Delsarte–Yudin and Cohn–Woo three-point bounds for 21 particles on the sphere S⁶ with the Riesz repulsion 1/r⁵

N = 21 classical particles lie on the unit sphere in ℝ⁷, and r is the chord between two. The energy E sums 1/r⁵ over all 210 pairs, and E₀ is its minimum.

Bounds are rounded outwards (lower ones down, upper ones up). The percentages that pairs and triples leave or close come from the printed bounds, and shares of the slack are rounded so that they add up.

With t = x·y = 1 − r²/2, a pair has f(t) = 1/(2 − 2t)^(5/2). The zonal polynomials of S⁶ are P₁ = t, P₂ = (7t² − 1)/6, P₃ = (3t³ − t)/2, P₄ = (33t⁴ − 18t² + 1)/16, … By the addition theorem, each structure factor S_k = 1 + (2/21) Σ_pairs P_k(t) is a sum of squares. For h = Σ c_k P_k,
E = 220.5 c₀ − 10.5 h(1) + Σ_pairs (f − h) + 10.5 Σ_(k≥1) c_k S_k,
so E₀ ≥ 220.5 c₀ − 10.5 h(1) if h ≤ f and c₁, c₂, … ≥ 0.

Where should h touch f? The uniform moments are ⟨t^j⟩ = 0, 1/7, 0, 1/21, … If S₁ to S_m vanished, a particle's 20 partners would have Σ t^j = 21⟨t^j⟩ − 1 = −1, 2, −1, 0, … up to j = m. Rule m, the Gauss or Radau quadrature for these sums, puts w partners at each root t of a polynomial. As f's derivatives are nonnegative, its Hermite interpolant there is an h ≤ f. Each has c_k ≥ 0, and proves E₀ ≥ 10.5 Σ w f. The last column is the rule's own 1 + Σ w P_(m+1)(t), which no real configuration can make negative. All entries are calculated from the unrounded t and w.
m | polynomial | t (w) | f(t) | lower bound | S_(m+1)
1 | 20t + 1 | −1/20 (20) | 0.1565 | 32.8 | −2.3
2 | (t + 1)(19t − 1) | −1 (1.95), 1/19 (18.05) | 0.03125, 0.2024 | 38.99 | −1.4
3 | 13t² + 6t − 1 | −0.592 (4.99), 0.130 (15.01) | 0.05532, 0.2504 | 42.36 | 1.3
At m = 4, the rule has a root outside (−1, 1). Rule 3 has S₅ = 1.9, S₆ = 0.64, S₇ = 0.58, S₈ = 1.2, S₉ = 1.1, and nothing negative up to k = 16, so by duality those degrees add nothing.

For an explicit h of degree 3, round the nodes to −0.6, −0.6, 0.1, 0.1 (doubled where h is tangent). Calculated unrounded and shown to 4 decimals, f's divided differences are
order 0: 0.0546, 0.0546, 0.23, 0.23
order 1: 0.0853, 0.2507, 0.639
order 2: 0.2362, 0.5548
order 3: 0.4551
h = 0.0546 + 0.0853(t + 0.6) + 0.2362(t + 0.6)² + 0.4551(t + 0.6)²(t − 0.1)
= 0.1744 + 0.478t + 0.7369t² + 0.4551t³
= 0.2797 + 0.6297 P₁ + 0.6316 P₂ + 0.3034 P₃.
Here f − h = (t + 0.6)²(t − 0.1)² f⁽⁴⁾(ξ)/24 ≥ 0, h(1) = 1.8444 and E₀ ≥ 42.3.

Could real particles follow rule 3? Call its shells A, B. The polynomials ℓ_a = Σ ℓ_ak P_k that are 1 on shell a and 0 on the others are 0.1802 − 1.3858 P₁, 0.8198 + 1.3858 P₁. Sums of their products would be uniform averages, so a pair in shell c, at t, would carry 21 Σ ℓ_ak ℓ_bk P_k(t)/n_k − ℓ_a(1)δ_bc − ℓ_b(1)δ_ac triangles with the other sides a and b, where n_k = 1, 7 counts harmonics. The table uses the unrounded t and ℓ.
ab on c | Gram determinant | count
AA on A | −0.464 | −0.315
AB on A | 0.374 | 4.305
BB on A | 0.596 | 10.705
AA on B | 0.374 | 1.431
AB on B | 0.596 | 3.559
BB on B | 0.954 | 10.451
The count is negative for AA on A. About one particle, each of its B partners would see others at azimuthal cosines −0.619 (×3.559), 0.115 (×10.451), so (from the unrounded values) their structure factors on S⁵ would start 0, 0, 0.28, 1.34, 1.83, 0.55.

For three distinct particles x, y, z let u = x·y, v = x·z, p = y·z − uv and q = (1 − u²)(1 − v²). The zonal polynomials of the azimuths about x become Q₀ = 1, Q₁ = p, Q₂ = (6p² − q)/5, Q₃ = (8p³ − 3pq)/5, Q₄ = (80p⁴ − 48p²q + 3q²)/35, Q₅ = (24p⁵ − 20p³q + 3pq²)/7, … Averaged over triples, M_k[i, j] = 19⟨u^i v^j Q_k⟩ + ⟨u^(i+j) (1 − u²)^k⟩ is positive semidefinite, by the same addition theorem, and the Gram determinant requires q ≥ p². A semidefinite program adds this up to total degree D, and interval arithmetic verifies its bound.
D | moments | nearest shells t (w) with w > 0.06, uncertified | lower bound | seconds
6 | 22 | −1 (0.1), −0.58 (4.8), −0.05 (1.5), 0.14 (13.6) | 42.566 | 0.2
8 | 40 | −0.58 (4.6), −0.37 (1.1), 0.14 (13.8), 0.28 (0.5) | 43.069 | 0.5
10 | 66 | −0.54 (5.7), 0.15 (14.3) | 43.078 | 2.9
12 | 101 | −0.54 (5.7), 0.15 (14.3) | 43.079 | 2.0
14 | 146 | −0.54 (5.7), 0.15 (14.3) | no gain | 7.3

The best of 1000 numerical descents has, numerically, 6 kinds of site (6 + 6 + 3 + 3 + 2 + 1), with t from −0.677 to 0.220. Its verified energy gives 43.079 ≤ E₀ ≤ 43.426. Pairs alone leave 2.5% of the upper bound. Triples close 19.3% of that at D = 6, 66.5% at D = 8, 67.4% at D = 10, 67.4% at D = 12 and 67.4% at D = 14, leaving 0.80%.

At D = 8 the gain over pairs (uncertified) falls to 48% without M₀, 31% without M₁ and 73% without M₂. It stays above 95% without any one of q ≥ p², M₃ and M₄. At D = 12, S₁ to S₅ are 0, 0, 0.19, 1.0, 1.9 in the relaxed optimum (where 0 means under 10⁻⁴) and 4.1×10⁻⁵, 0.0085, 0.15, 1.2, 1.7 in the trial. On the trial, the certificate's slack comes from penalized triangles (64%), pairs off the contacts (13%), M₂ (11%), M₁ (11%) and smaller terms (1%). No pair's slack can exceed the gap, so interval bounds on it show that a ground state has every r ≥ 0.72.